Magnetization steps of spins 3/2 on a 7-site fragment of the body-centred cubic lattice

All 7 sites have spin s = 3/2. H = Σ J Sᵢ·Sⱼ over 8 bonds:
J = 1 on 1–2, 1–3, 2–6, 2–7, 3–6, 3–7, 4–7, 5–7
Bound the lowest energy E(S) of each total spin. With M the total Sᶻ, which M are provably the ground state's in H − hM?

Bounds on E(S) are rounded outwards (lower ones down, upper ones up), and the largest ε is rounded up. Gaps, steps and percentages come from the printed numbers.

The polarized state has E(21/2) = 8×2.25 = 18. A magnon Σ uᵢS⁻ᵢ lowers this by ε if εuᵢ = Σⱼ J sⱼ(uᵢ − uⱼ). Here Σⱼ J sⱼ is 3 on {1,6}, 4.5 on {2,3}, 1.5 on {4,5} and 6 on {7}, which leads to ε(ε − 3/2)(ε − 3)(ε − 9/2)(ε³ − 15ε² + (243/4)ε − 189/4) = 0. The largest ε is the top root of ε³ − 15ε² + (243/4)ε − 189/4, just under 8.522. With each spin split into 2s spins 1/2, magnons are bosons whose hard cores and SᶻSᶻ repulsion (J > 0) only raise the energy, so E(21/2 − k) ≥ 18 − 8.522k, and ε is the saturation field.

For S = 15/2, split H − (201/32)M into solvable pieces, whose minima add up to a lower bound. S(A) sums the spins on the sites A, and a ⊗ b → c gives the sizes of two spins and of their sum. M′ is a piece's own M:
  (11/16) S₂·S(1,6) − (77/32)M′ is least at 3/2 ⊗ 3 → 5/2: (11/16)×(−7/2) − (77/32)×(5/2) = −539/64; likewise S₃·S(1,6)
  (13/16) S₇·S(2,3) − (65/32)M′ is least at 3/2 ⊗ 3 → 3/2: (13/16)×(−6) − (65/32)×(3/2) = −507/64
  S₇·S(4,5) − (7/2)M′ is least at 3/2 ⊗ 3 → 5/2: −7/2 − (7/2)×(5/2) = −49/4
  (7/32) S(1,6)·S(2,3) − (35/32)M′ is least at 3 ⊗ 3 → 4: (7/32)×(−2) − (35/32)×4 = −77/16
  (3/32) S(1,7)·S(2,3) − (3/8)M′ is least at 3 ⊗ 3 → 3: (3/32)×(−6) − (3/8)×3 = −27/16; likewise S(2,3)·S(6,7)
Bonds in several pieces get their full J: 11/16 + 7/32 + 3/32 = 1 on 1–2; 13/16 + 2×3/32 = 1 on 2–7 (and bonds equivalent by symmetry). The pieces' fields total 2×77/32 + 35/32 + 3/8 = 201/32 on 1, 6; 77/32 + 65/32 + 35/32 + 2×3/8 = 201/32 on 2, 3; 7/2 on 4, 5; 7/2 + 65/32 + 2×3/8 = 201/32 on 7. The field missing on single spins costs at most 2×(89/32)×(3/2) = 267/32. The sum is −2×539/64 − 507/64 − 49/4 − 77/16 − 2×27/16 − 267/32 = −3427/64, so at M = S, E(S) ≥ −3427/64 + (201/32)S.

A moment bound minimizes ⟨H⟩ requiring only ⟨O†O⟩ ≥ 0 for spin polynomials O of a given degree (at degree 3, scalars and vectors on connected sites), and that S² acts as S(S+1) in the moments used. From degree 2 it also uses two facts about a sector's lowest state: ⟨[H, Sᵢ·Sⱼ×Sₖ]⟩ = 0, and ⟨[O, [H, O]]⟩ ≥ 0 for O = Σ c Sᵢ·Sⱼ. At S = 15/2 the sizes are 9 (<0.1 s), 75 (<0.1 s) and 212 (0.2 s) moments. Certified bounds on E(S), with the pieces retuned for each S:
S | multiplets | magnons ≥ | pieces ≥ | degree 1 ≥ | degree 2 ≥ | degree 3 ≥ | trial ≤
19/2 | 6 | 9.478 | 9.000 | −2.430 | 9.447 | 9.478 | 9.479
17/2 | 21 | 0.956 | 0.651 | −9.082 | 1.965 | 2.033 | 2.035
15/2 | 56 | −7.566 | −6.438 | −14.685 | −4.425 | −4.321 | −4.317
13/2 | 119 | −16.088 | −11.759 | −19.271 | −9.700 | −9.579 | −9.575
11/2 | 210 | −24.610 | −15.500 | −22.896 | −13.901 | −13.777 | −13.772
9/2 | 315 | −33.132 | −18.500 | −25.652 | −17.071 | −16.961 | −16.956
7/2 | 400 | −41.654 | −20.700 | −27.664 | −19.290 | −19.212 | −19.207
5/2 | 426 | −50.176 | −21.786 | −29.074 | −20.729 | −20.676 | −20.672
3/2 | 364 | −58.698 | −22.500 | −30.001 | −21.574 | −21.558 | −21.557
1/2 | 210 | −67.220 | −22.500 | −27.928 | −20.155 | −20.143 | −20.142

Relative to the spectrum's width, about 18 + 21.557 = 39.557, the worst gaps to the trial energies are 119% for magnons (at S = 1/2), 6.0% for pieces (at S = 1/2), 30% for degree 1 (at S = 19/2), 0.33% for degree 2 (at S = 11/2) and 0.013% for degree 3.

M = S is lowest wherever its trial energy − hS is below the lower bound − hS′ of every other spin S′. That proves these steps below saturation:
  M = 3/2 between h = 0 and −20.676 + 21.557 = 0.881
  M = 5/2 between h = −20.672 + 21.558 = 0.886 and −19.212 + 20.672 = 1.46
  M = 7/2 between h = −19.207 + 20.676 = 1.469 and −16.961 + 19.207 = 2.246
  M = 9/2 between h = −16.956 + 19.212 = 2.256 and −13.777 + 16.956 = 3.179
  M = 11/2 between h = −13.772 + 16.961 = 3.189 and −9.579 + 13.772 = 4.193
  M = 13/2 between h = −9.575 + 13.777 = 4.202 and −4.321 + 9.575 = 5.254
  M = 15/2 between h = −4.317 + 9.579 = 5.262 and 2.033 + 4.317 = 6.35
  M = 17/2 between h = 2.035 + 4.321 = 6.356 and 9.478 − 2.035 = 7.443
  M = 19/2 between h = 9.479 − 2.033 = 7.446 and 18 − 9.479 = 8.521
The widest of these, at 5/7 of the full M, spans 13% of the saturation field. With the upper and lower bounds swapped, the same test shows that S = 1/2 is never lowest at any h ≥ 0. The graph is bipartite, so Lieb–Mattis gives S = 3/2 at h = 0 without any numerics.